Replacing the long-range repulsion in a C₁₀H₁₀ non-Kekulé diradical with one square by a short-range lower bound

The molecule is C₁₀H₁₀, with the SMILES [CH2]C(=C)C1=C(C([CH2])=C)C=C1. Its 10 carbons, numbered in that order, have one π orbital each, and the 10 bonds are 1–2–3, 4–5–6–7, 9–10, 2–4, 4–10, 5–9 and 6–8. The Hamiltonian is H = −t Σ hᵢⱼ + U Σ nᵢ↑nᵢ↓ + Σ Vᵢⱼ(nᵢ − 1)(nⱼ − 1), where hᵢⱼ = Σσ (c†ᵢσ cⱼσ + h.c.) hops along a bond. Here t = 2.4 eV and U = 11.26 eV. The geometry is idealized as flat, with bonds of 1.4 Å, regular rings, radial bonds from the rings and 120° angles in the chains; 1–2–4–5 and 4–5–6–8 are trans. The last sum has each pair of atoms once. At r Å apart, Vᵢⱼ is Ohno's form U/√(1 + (Ur/14.4)²) rounded to 0.01 eV, which at the shortest distances gives 7.59 eV at 1.40 Å, 6.11 eV at 1.98 Å and 5.25 eV at 2.425 Å.

E₀ is the lowest energy of this finite Pariser–Parr–Pople model with 10 π electrons. How much of the repulsion can a short-range model keep, while staying below it as an operator?

Bounds are rounded outwards (lower ones down, upper ones up), and the uniform repulsion W is rounded down. Errors come from the printed numbers.

Up to one-body terms the repulsion is ½Σᵢⱼ Vᵢⱼnᵢnⱼ, with Vᵢᵢ = U. Its rows for inequivalent atoms are:
atom 1: 11.26, 7.59, 5.25, 5.25, 3.60, 2.93, 2.96, 2.32, 3.24, 4.30
atom 2: 7.59, 11.26, 7.59, 7.59, 4.99, 3.98, 4.06, 2.93, 3.98, 4.99
atom 3: 5.25, 7.59, 11.26, 5.25, 4.30, 4.06, 4.89, 2.96, 3.24, 3.60
atom 4: 5.25, 7.59, 5.25, 11.26, 7.59, 4.99, 4.30, 3.60, 6.11, 7.59
atom 9: 3.24, 3.98, 3.24, 6.11, 7.59, 4.99, 3.60, 4.30, 11.26, 7.59

Put xᵢ = nᵢ − 1, so that Σxᵢ = 0; all eigenvalues below are on such neutral vectors. If V − W is positive semidefinite on them, dropping ½x·(V − W)x can only lower the energy. This is Onsager's argument, and it leaves the repulsion W and a one-body potential. The simpler model's ground state, tried in the full H, also gives an upper bound. A uniform on-site W can be as large as V's least eigenvalue, 1.636 eV, whose charge pattern is (0.12, −0.37, 0.14, 0.51, −0.51, 0.37, −0.14, −0.12, 0.27, −0.27). With W = 1.63 eV, the dropped term's mean in H's numerical ground state is spread over V's eigenvectors as follows.

eigenvalue v | ⟨x²⟩ along it | ½(v − 1.63)⟨x²⟩
1.636 | 0.5473 | 0.002
2.290 | 0.5422 | 0.179
2.798 | 0.4677 | 0.273
4.444 | 0.3132 | 0.441
5.147 | 0.3047 | 0.536
5.182 | 0.2334 | 0.415
6.587 | 0.2251 | 0.558
12.747 | 0.0880 | 0.489
15.870 | 0.0505 | 0.360

A small semidefinite program then chooses, for each of three ranges, a W that is positive semidefinite on neutral vectors and makes that mean nearly least, and V − W ⪰ 0 is checked exactly after rounding. The table has one entry of each symmetry class where some W isn't 0.

atom or pair | V | W on-site | W up to one bond | W up to two bonds
1 | 11.26 | 5.35 | 5.05 | 6.89
2 | 11.26 | 0.15 | 5.03 | 6.31
3 | 11.26 | 4.35 | 4.86 | 6.12
4 | 11.26 | 1.36 | 3.38 | 6.00
9 | 11.26 | 2.12 | 5.20 | 6.06
1–2 | 7.59 | 0 | 1.78 | 3.26
2–3 | 7.59 | 0 | 1.95 | 3.05
2–4 | 7.59 | 0 | 1.35 | 2.57
4–5 | 7.59 | 0 | 0.43 | 2.59
4–10 | 7.59 | 0 | 0.98 | 2.59
9–10 | 7.59 | 0 | 2.31 | 2.95
1–3 | 5.25 | 0 | 0 | 1.60
1–4 | 5.25 | 0 | 0 | 0.93
2–5 | 4.99 | 0 | 0 | 0.46
2–10 | 4.99 | 0 | 0 | 0.28
3–4 | 5.25 | 0 | 0 | 0.71
4–9 | 6.11 | 0 | 0 | 1.48

Each interacting model's energy is certified by Barta's inequality in Lieb's cone of spin-reflection-positive states, in about 0.2 s. The best determinant found, which breaks spin symmetry with |n↑ − n↓| up to 0.73, gives −17.805 eV, which is 0.726 eV above the last row's upper bound. Errors are measured from that bound, as shares of this correlation energy.

W | largest eigenvalue of V − W | dropped term's mean in H's state | Σ⟨nᵢ↑nᵢ↓⟩ in the simpler model | E₀ ≥ | E₀ ≤ | lower bound's error
none (Hartree) | 15.87 | 5.511 | degenerate | −25.451 | – | 953%
uniform on-site | 14.24 | 3.253 | 1.75 | −22.410 | −17.735 | 534%
on-site | 13.34 | 2.495 | 1.63 | −21.481 | −17.938 | 406%
up to one bond | 8.40 | 0.975 | 1.50 | −19.603 | −18.416 | 148%
up to two bonds | 4.05 | 0.571 | 1.45 | −19.138 | −18.492 | 84%
all of V | 0.00 | 0.000 | 1.39 | −18.532 | −18.531 | –

Cutting V off in the fluctuations x, while keeping the one-body potential, isn't safe. Taking U alone or U and the bonds' Vᵢⱼ as W leaves least eigenvalues of −9.62 and −9.68 eV in V − W, and gives energies of about −11.225 and −26.673 eV, the first of which is above E₀.